The dipole moment μ_y of formyl fluoride from density matrices under an energy cap

Formyl fluoride, CHFO, has the SMILES FC=O, whose order numbers its heavy atoms. It is held planar, with these (y, z) in Å: F1 (−0.53, −1.15), C2 (0.02, 0.08), O3 (−0.61, 1.08), H on C2 (1.12, −0.01). Ĥ is the Coulomb Hamiltonian of 10 electrons (14 more are frozen) in 8 orbitals: 8a′² 1a″² 9a′² 2a″² 10a′² of Hartree–Fock (RHF) in cc-pVDZ, and the lowest 3 of the 4 virtual combinations closest to the STO-3G space. Its rounded integrals define a finite-basis problem, not the continuum one. Energies are in mEh, with totals counted from E(RHF) = −212.762 Eh. The Fock levels are 8a′ −724 (59% on O3), 1a″ −721 (78% on F1), 9a′ −632 (56% on F1), 2a″ −551 (62% on O3), 10a′ −506 (75% on O3), 3a″ 222 (63% on C2), 11a′ 475 (54% on C2) and 12a′ 590 (52% on C2). Percentages are uncertified weights of orbitals on atoms and, below, of vectors in excitations i → a of the RHF determinant (only the largest are listed).

ψ is the lowest of 606 ¹A′ states (in Cs), and A is the dipole moment μ_y, Σqy over all charges q, about the centre of nuclear charge (in D). Operators are projected on these states. Enclose ⟨A⟩ in ψ by semidefinite programs over the 583 elements of the one- and two-electron density matrices, given the electron number N, the spin S and an upper bound U on the energy. Bounds are rounded outwards. Widths are taken from the printed bounds; other table entries, intermediate steps and diagnostics use unrounded values.

The one-electron matrix of A has the rounded eigenvalues −6.22, −1.78, −0.74, −0.24, 0.7, 0.82, 1.21, 1.83, and the frozen electrons add −2.00. Filling the unrounded ones from either end with 5 pairs gives A₋ = −18.6 ≤ A ≤ A₊ = 6.7. Shell by shell, RHF gives −2.000 (frozen electrons) + 2×1.204 (8a′) + 2×0.541 (1a″) − 2×0.207 (9a′) + 2×0.527 (2a″) + 2×0.070 (10a′) ≈ 2.27. Every state has ⟨O†O⟩ ≥ 0 for O ~ aa (D), a†a† (Q) and a†a (G), and ⟨O†O + OO†⟩ ≥ 0 for aaa (T1) and a†aa (T2). For O ~ a†a that keep its spin and spatial symmetry, the eigenstate ψ also obeys 13 Brillouin equations ⟨[Ĥ, O]⟩ = 0 (B) and, being the lowest, stability, ⟨[O†, [Ĥ, O]]⟩ ≥ 0 (St). So ⟨A⟩ lies between the extremes of A over all density matrices that pass these tests and have ⟨Ĥ⟩ ≤ U; no gap is needed. With U = −48.54, from full CI, verified dual solutions give these intervals, whose widths are in units of 0.276, the distance from RHF's 2.272 to the uncertified true 1.996:
conditions | largest block | seconds | energy ≥ | ⟨A⟩ | width
D and occupations ≤ 2 | 21 | 0.85 | −7344 | [−16.2, 6.7] | 83
DQ | 21 | 1.2 | −139 | [−2.1, 3.6] | 21
DQG | 34 | 2.5 | −52.3 | [1.46, 2.43] | 3.5
DQG + B | 34 | 1.9 | −52.3 | [1.79, 2.10] | 1.1
DQG + T1 + T2 | 260 | 92 | −48.67 | [1.90, 2.09] | 0.69
DQG + T1 + T2 + B | 260 | 88 | −48.67 | [1.968, 2.020] | 0.19

B removes 68% of the DQG width. It cannot raise the energy bound, since the relaxed set is closed under orbital rotations. T1 and T2 take the distance from that bound to U from 3.76 to 0.13, for which a square-root law predicts a width of 0.97×√(0.13/3.76) ≈ 0.18; it is 0.19. Keeping occupations between 0 and 2, DQG + B gives [1.75, 2.11] without D, [1.57, 2.17] without Q and [−1.3, 2.4] without G.

On states of this N and S, with the squares O†O sorted by O's spin, the DQG certificates read, with rounded multipliers, A − 1.46 ⪰ 0.0681(U − Ĥ) + squares, whose mean in ψ includes 57% from singlet G, 22% from triplet G and 12% from singlet Q; and 2.43 − A ⪰ 0.0629(U − Ĥ) + squares, whose mean in ψ includes 51% from singlet G, 19% from triplet G and 14% from singlet D. DQG's extreme one-electron density matrices (uncertified) differ most in:
element | of A | at the minimum | in ψ | at the maximum
10a′–12a′ | 1.41 | −0.066 | −0.021 | 0.016
10a′–11a′ | 0.84 | −0.024 | 0.018 | 0.057
2a″–3a″ | 1.1 | −0.053 | −0.020 | 0.017
9a′–12a′ | 0.96 | −0.034 | −0.002 | 0.031
The minimum has |⟨[Ĥ, O]⟩| = 89 for the rotation of 10a′ into 12a′, and a violated doublet T2 condition, led by a†(12a′) a(11a′) a(10a′). The maximum has |⟨[Ĥ, O]⟩| = 83 for the rotation of 10a′ into 12a′, and a violated doublet T2 condition, led by a†(12a′) a(11a′) a(10a′).

Looser caps give these intervals, beside the extremes over genuine states under the same cap:
cap U | all ¹A′ states (uncertified) | DQG | DQG + B | DQG + B + St
none | – | [−18.6, 6.7] | [−18.1, 4.3] | [−11.6, 3.4]
0 (RHF) | [0.1, 3.6] | [0.0, 3.7] | [1.1, 2.4] | [1.1, 2.4]
−46.6 (CISD) | [1.64, 2.34] | [1.3, 2.6] | [1.75, 2.13] | [1.75, 2.13]
−48.54 (full CI) | [1.980, 2.012] | [1.46, 2.43] | [1.79, 2.10] | [1.79, 2.10]

Under the RHF and CISD caps, DQG + B gives a narrower interval than perfect knowledge of which density matrices belong to states would. With no cap, B and St leave 59% of DQG's interval, and B alone 89%. The RHF value, 2.2723, is first excluded by DQG + B, and DQG + T1 + T2 + B proves that correlation in this space lowers ⟨A⟩ by 0.252 to 0.305 D. ⟨A⟩ is positive, as DQG is the first to prove.